Bounds on the spin states of a ligand-bridged chain of three spin-1/2 ions, with an extra electron

The cluster has five orbitals and eight electrons, with model parameters in eV:
- ions A, B and C: orbital d₁ at ε = −6; U = 8
- ligands L and M: orbital p at ε = −4; U = 4
Each atom has Σ εᵢnᵢ + U Σ nᵢ↑nᵢ↓. The hopping −t Σσ (c†ᵢσ cⱼσ + h.c.) has t = 0.8 for A(d₁)–L(p), B(d₁)–L(p), B(d₁)–M(p) and C(d₁)–M(p).

E(S) is this finite model's lowest energy with total spin S, measured from −24 eV, the rounded minimum without hopping. Which spin is lowest, and how much of the Hilbert space does a proof need?

Bounds are rounded outwards (lower ones down, upper ones up, after a tiny safety margin that can shift even round values). Unless stated otherwise, differences and percentages come from the printed numbers, and those marked ≤ are rounded up.

Write n(s) for an atom with n electrons and spin s. The atomic multiplets used below are
- A, B and C: 0(0) at 0; 1(1/2) at −6; 2(0) at −4
- L and M: 0(0) at 0; 1(1/2) at −4; 2(0) at −4

Sort the states of spin S into classes by the multiplet on each atom, merging classes that differ by a symmetry of the bond pattern. If a state's parts have lengths xₖ, then ⟨H⟩ ≥ Σ fₖxₖ² − 2Σ τₖₗxₖxₗ, where fₖ is class k's atomic energy and τₖₗ, for l < k, is the norm of the hopping between two classes. So this comparison matrix's lowest eigenvalue bounds E(S) from below. The matrix has nine classes for S = 0 and six classes for S = 1.

class | A L B M C | f | τ to earlier rows, S = 0 | τ to earlier rows, S = 1 | x² at the bound, S = 0 | true weight
1 | 1(1/2) 2(0) 2(0) 2(0) 1(1/2) | 0 | – | – | 0.189 | 0.189
2 | 2(0) 2(0) 1(1/2) 2(0) 1(1/2) | 0 | – | – | 0.485 | 0.485
3 | 2(0) 1(1/2) 2(0) 2(0) 1(1/2) | 2 | 1.13 to 1, 0.800 to 2 | 1.13 to 1, 0.800 to 2 | 0.162 | 0.162
4 | 2(0) 2(0) 1(1/2) 1(1/2) 2(0) | 2 | 0.800 to 2 | 0.800 to 2 | 0.085 | 0.085
5 | 2(0) 2(0) 2(0) 1(1/2) 1(1/2) | 2 | 0.800 to 2 | 0.800 to 2 | 0.047 | 0.047
6 | 2(0) 1(1/2) 2(0) 1(1/2) 2(0) | 4 | 1.13 to 3, 1.13 to 4 | 1.13 to 3, 1.13 to 4 | 0.024 | 0.024
7 | 2(0) 2(0) 0(0) 2(0) 2(0) | 8 | 1.60 to 4 | no such state | 0.003 | 0.003
8 | 2(0) 2(0) 2(0) 0(0) 2(0) | 8 | 1.13 to 4, 1.13 to 5 | no such state | 0.004 | 0.004
9 | 2(0) 2(0) 2(0) 2(0) 0(0) | 8 | 1.13 to 5 | no such state | 0.0007 | 0.0007

With their entries unrounded, the matrices' lowest eigenvalues are at least −1.0458 and −0.9895. Next, keep all states below a cut in f. Alone they give an upper bound. Keeping their coupling to the rest, whose own block is replaced by floors from its comparison matrix, gives a lower bound. For S = 0 the cuts keep 3, 9 and 10 of 15 states. The last row is a verified diagonalization, and the others took 0.09 s in all.

method | E(0) | E(1)
classes by charge alone | ≥ −1.046 | ≥ −0.990
classes by multiplet | ≥ −1.046 | ≥ −0.990
cut at 1 eV | [−1.046, 0.001] | [−0.990, 0.001]
cut at 3 eV | [−1.046, −0.886] | [−0.990, −0.886]
cut at 6 eV | [−1.046, −0.989] | [−0.990, −0.989]
all states | [−1.0458, −1.0457] | [−0.9895, −0.9894]

For S = 0 the multiplet bound is tight to 10⁻⁶ eV before rounding. The ground state is a singlet, and the triplet is 56.2 to 56.4 meV higher. Given its upper bound, the rows down to classes by charge alone already exclude the other spin shown.

With every hopping scaled, the bound by multiplet and a numerical eigenvector give these brackets.

factor | E(0) | E(1) | width/|E(0)|
0.25 | [−0.07854, −0.07853] | [−0.07811, −0.07810] | ≤0.02%
0.5 | [−0.29939, −0.29938] | [−0.29359, −0.29358] | ≤0.01%
1.5 | [−2.03878, −2.03877] | [−1.86857, −1.86856] | ≤0.01%
2 | [−3.16709, −3.16708] | [−2.83299, −2.83298] | ≤0.01%